A donor near a hard surface in a strong magnetic field

A unit charge sits at the origin, and the electron is kept to −0.5 < z by a hard wall, with no image forces. In effective atomic units the nonrelativistic electron has H = ½(p + A)² − 50 − 1/r, with A = 50(−y, x, 0), so B = 100, and the lowest Landau level is at 0. In the 3D continuum, enclose E, the second level with L_z = 0.

Bounds, including those on constants and percentages, are rounded outwards (lower ones down, upper ones up), as are the least and greatest depths. Gaps and percentages come from the printed numbers.

The Landau level n costs 100n. Let Vₙ(z) be the attraction's element between levels 0 and n. A unit charge at the origin has V₀ = √50·g, with ζ = √50·|z| and g = √π exp(ζ²) erfc ζ. That peaks at √(50π) ≤ 12.54, where (Vₙ/V₀)² = 1/4, 9/64 and 25/256 for n = 1, 2, 3, and falls as 1/|z| − 0.01/|z|³. On n ≥ 1, a computed matrix norm gives 1/r ≤ 1.61n√B, so the attraction uses at most 1.61/√100 ≤ 0.17 of those levels' cost. Completing the square on them puts E between the second levels of the 1D wells V₀ and
  W = V₀ + Y/0.83,  Y = Σ Vₙχₙ over all n ≥ 1.
Freezing z gives χₙ = Vₙ/(100n), and Schur's test allows the smoothed χₙ = (100n + ½p_z²)⁻¹Vₙ, taken on the whole line. The table's Y is summed from unrounded Vₙ.
z | axial attraction | V₀ | V₁ | V₂ | frozen Y | smoothed Y
0 | ∞ | 12.5 | 6.27 | 4.7 | 0.69 | 0.35
0.025 | 40.0 | 10.4 | 4.26 | 2.8 | 0.25 | 0.19
0.05 | 20.0 | 8.76 | 2.98 | 1.7 | 0.11 | 0.10
0.1 | 10.0 | 6.56 | 1.56 | 0.70 | 0.027 | 0.034
0.2 | 5.00 | 4.21 | 0.534 | 0.15 | 0.0030 | 0.0046
0.5 | 2.00 | 1.93 | 0.0651 | 0.0059 | 4.2e-5 | 5.6e-5
2 | 0.500 | 0.499 | 0.00123 | 9.0e-6 | 1.5e-8 | 1.5e-8

The nodes of u″ = −q²u, q² = 2(depth + ε), count the levels below ε. Take ε = −0.433 with the frozen W's greatest depth in each step, and ε = −0.165 with V₀'s least. Start from u(−0.5) = 0, and carry q and u′/u unrounded.
z | greatest | q | final u′/u | least | q | final u′/u
−0.5 to −0.16 | 4.96 | 3.01 | 1.84 | 1.92 | 1.87 | 2.53
−0.16 to −0.07 | 7.83 | 3.85 | 0.382 | 4.93 | 3.09 | 1.34
−0.07 to 0 | 13.4 | 5.09 | −1.47 | 7.73 | 3.89 | 0.230
0 to 0.06 | 13.4 | 5.09 | −3.39 | 8.21 | 4.01 | −0.744
0.06 to 0.2 | 8.34 | 3.98 | −12.5 | 4.2 | 2.84 | −2.18
0.2 to 0.7 | 4.23 | 2.76 | 1.20 (after a node) | 1.4 | 1.57 | 9.71 (after a node)
0.7 to 1 | 1.41 | 1.40 | 0.416 | 0.988 | 1.28 | 2.26
1 to 1.3 | 0.992 | 1.06 | 0.0611 | 0.764 | 1.09 | 1.11
1.3 to 1.6 | 0.767 | 0.817 | −0.141 | 0.62 | 0.954 | 0.617
1.6 to 1.9 | 0.623 | 0.616 | −0.268 | 0.523 | 0.846 | 0.334
1.9 to 2.3 | 0.526 | 0.431 | −0.384 | 0.432 | 0.731 | 0.100
2.3 to 2.8 | 0.435 | 0.0632 | −0.478 | 0.356 | 0.618 | −0.0923
2.8 to 3.4 | 0.358 | 0.387i | −0.542 | 0.293 | 0.506 | −0.266
3.4 to 4.6 | 0.295 | 0.525i | −0.588 | 0.216 | 0.319 | −0.594
Beyond 4.6 the depths 0.218 and 0 add a node if u′/u < −0.656 and −0.574. With 1 and 2 nodes, −0.433 ≤ E ≤ −0.165.

With fine steps, and χ₁ to χ_N smoothed and used in the trial f(z)(|0⟩ + Σχₙ|n⟩):
N | lower | upper | gap/binding | seconds
0 | −0.2691 | −0.2670 | 0.78% | 0.2
1 | −0.26869 | −0.26787 | 0.31% | 0.2
3 | −0.26859 | −0.26811 | 0.18% | 0.2
10 | −0.26856 | −0.26820 | 0.13% | 0.3
40 | −0.26855 | −0.26822 | 0.12% | 0.2
Relative gaps use the electron's binding energy at the best upper bound, 0.26822. The adiabatic approximation, which keeps V₀ alone, has its level between −0.26709 and −0.26704. So the fine steps account for a gap of at most 0.019%, and that approximation misses between 0.42% and 0.57% of the binding.

The adiabatic state has ⟨V₀⟩ ≈ 0.549, ⟨z⟩ ≈ 2.8 and √⟨z²⟩ ≈ 3.10 (uncertified), and rms distance from the axis √(2/100) ≈ 0.141.

Varying the wall's z:
wall's z | lower | upper
1 | −0.0695175 | −0.0695080
0 | −0.120546 | −0.120507
−0.2 | −0.18031 | −0.18004
−0.5 | −0.26855 | −0.26822
−1 | −0.32251 | −0.32222
−2 | −0.38437 | −0.38412